Ground-state bootstrap of a double well coupled to three harmonic modes

On the whole of ℝ⁴, with ħ = 1, H = ½(p_x² + p_y² + p_z² + p_w²) + V and
  V = 0.25(x² − 1)² + 0.5(y − x/2)² + 3(z − x²)² + 3(w − x²)².
Bound the ground energy E₀ on both sides.

Bounds, including derived ones, are rounded outwards (lower ones down, upper ones up). Widths and growth factors come from the printed numbers, and keep two significant digits.

Expanded, V = 6.25x⁴ − 6x²z − 6x²w − 0.375x² − 0.5xy + 0.5y² + 3z² + 3w² + 0.25. The ground state is invariant under (x, y) → (−x, −y) and (z, w) → (w, z). The partial derivatives of V are
  V_x = 25x³ − 12xz − 12xw − 0.75x − 0.5y
  V_y = −0.5x + y
  V_z = −6x² + 6z
  V_w = −6x² + 6w
Stationarity, ⟨[H, O]⟩ = 0, gives
  O = xp_x: ⟨p_x²⟩ = 25⟨x⁴⟩ − 12⟨x²z⟩ − 12⟨x²w⟩ − 0.75⟨x²⟩ − 0.5⟨xy⟩
  O = yp_y: ⟨p_y²⟩ = −0.5⟨xy⟩ + ⟨y²⟩
  O = zp_z: ⟨p_z²⟩ = −6⟨x²z⟩ + 6⟨z²⟩
  O = p_z: −6⟨x²⟩ + 6⟨z⟩ = 0
  O = xp_y − yp_x: −25⟨x³y⟩ + 12⟨xyz⟩ + 12⟨xyw⟩ − 0.5⟨x²⟩ + 1.75⟨xy⟩ + 0.5⟨y²⟩ = 0
So E₀ = ⟨ε⟩, with ε = 18.75x⁴ − 15x²z − 15x²w − 0.75x² − xy + y² + 6z² + 6w² + 0.25.

Every state has ⟨O†O⟩ ≥ 0, and the ground state also has ⟨O†[H, O]⟩ ≥ 0, as O cannot lower its energy. For O = ∂_x + W, with a polynomial W, these are ⟨P⟩ ≥ 0 and ⟨N⟩ ≥ 0, where
  P = xV_x + W² − W_x, N = ½V_xx − 2WV_x + 0.5|∇W|², and likewise in the other variables.

From below:
  O = ∂_x + 0.5x − 0.3y: P₁ = 25x⁴ − 12x²z − 12x²w − 0.5x² − 0.8xy + 0.09y² − 0.5
  O = ∂_y − 0.3x + 0.9y: P₂ = 0.09x² − 1.04xy + 1.81y² − 0.9
  O = ∂_z + 2.4z − 2.4x²: P₃ = 5.76x⁴ − 17.52x²z + 11.76z² − 2.4
  O = ∂_w + 2.4w − 2.4x²: P₄ = 5.76x⁴ − 17.52x²w + 11.76w² − 2.4
  ε − 0.5P₁ − 0.5P₂ − 0.5P₃ − 0.5P₄ = 0.49x⁴ − 0.24x²z − 0.24x²w − 0.545x² − 0.08xy + 0.05y² + 0.12z² + 0.12w² + 3.35
This equals 2.98 + Σ vᵀGv, where the positive pivots of G's Gaussian elimination show that it is a sum of squares:
  v = (w, z, x², 1), G = [0.12, 0, −0.12, 0; 0, 0.12, −0.12, 0; −0.12, −0.12, 0.49, −0.2925; 0, 0, −0.2925, 0.37], pivots ≈ 0.12, 0.12, 0.25, 0.028
  v = (y, x), G = [0.05, −0.04; −0.04, 0.04], pivots ≈ 0.050, 0.0080
Hence E₀ ≥ 2.98.

Give weight 1 to x and weight 2 to y, z, w and each momentum. Both conditions, for all O up to a total weight, and stationarity, for products of two such O, form a semidefinite program in the moments. Its least and greatest ⟨H⟩ bound E₀, and its duals are checked exactly. The width between the bounds is relative to the zero-point energy, E₀ − min V ≈ 4.05.

constraints | free moments | lower | upper | width | seconds
⟨V⟩ with position moments only | 8 | 0 | none | — | 0.02
weight 2, without ⟨O†[H, O]⟩ ≥ 0 | 7 | 3.10 | none | — | 0.03
weight 2 (10 operators) | 7 | 3.10 | 7.10 | 0.99 | 0.06
weight 3 (18 operators) | 18 | 4.035 | 4.18 | 0.036 | 0.1
weight 4 (54 operators) | 46 | 4.04616 | 4.04692 | 1.9×10⁻⁴ | 0.9
weight 5 (90 operators) | 111 | 4.0463627 | 4.0463742 | 2.8×10⁻⁶ | 4
weight 6 (210 operators) | 213 | 4.04636876 | 4.04636879 | 7.4×10⁻⁹ | 77

Trial states give E₀ ≤ 4.19 (Hartree product) and E₀ ≤ 4.046380 (20 oscillator states a variable). The bootstrap's upper bound passes the first at weight 3.

With constraints left out at weight 4, each bound's distance from the opposite end of the best interval, [4.04636876, 4.04636879], grows by the factor in brackets:

restriction | lower | upper
no product of two momenta | 4.0439 (×12) | 4.0541 (×14)
no O above weight 2 mixes variables | 3.958 (×420) | 4.46 (×750)
no O of weight 4 acts on x | 4.0392 (×34) | 4.081 (×63)
no O of weight 4 acts on y | 4.04593 (×2.1) | 4.0482 (×3.3)
no O of weight 4 acts on z or w | 4.0435 (×14) | 4.066 (×36)

The same constraints bound other means. The further columns are uncertified.

mean of | certified at weight 4 | a loose optimum at weight 2, without ⟨O†[H, O]⟩ ≥ 0 | Hartree product state
z | [0.23997, 0.24069] | 1.16 | 0.19
x² | [0.23997, 0.24069] | 1.164 | 0.19
y² | [0.51427, 0.51438] | 0.68 | 0.50
z² | [0.28566, 0.28596] | 1.56 | 0.24
xy | [0.04183, 0.04208] | 0.41 | 0 within 10⁻⁴
zw | [0.08153, 0.08183] | 1.35 | 0.038
y²w² | [0.14881, 0.14910] | not fixed | 0.12
x⁴ | [0.15035, 0.15065] | 1.354 | 0.097
p_x² | [1.36318, 1.36395] | 0.27 | 1.36

The loose optimum has ⟨x⁴⟩/⟨x²⟩² = 1.00, as if |x| took a single value, while the true ratio is in [2.595, 2.617]. The covariance of x and y is in [0.04183, 0.04208], so they are correlated. The harmonic approximation min V + ½Σω, with min V ≈ 0 and ω ≈ 0.46, 1.01, 2.45, 7.48, gives 5.7, which is provably too high.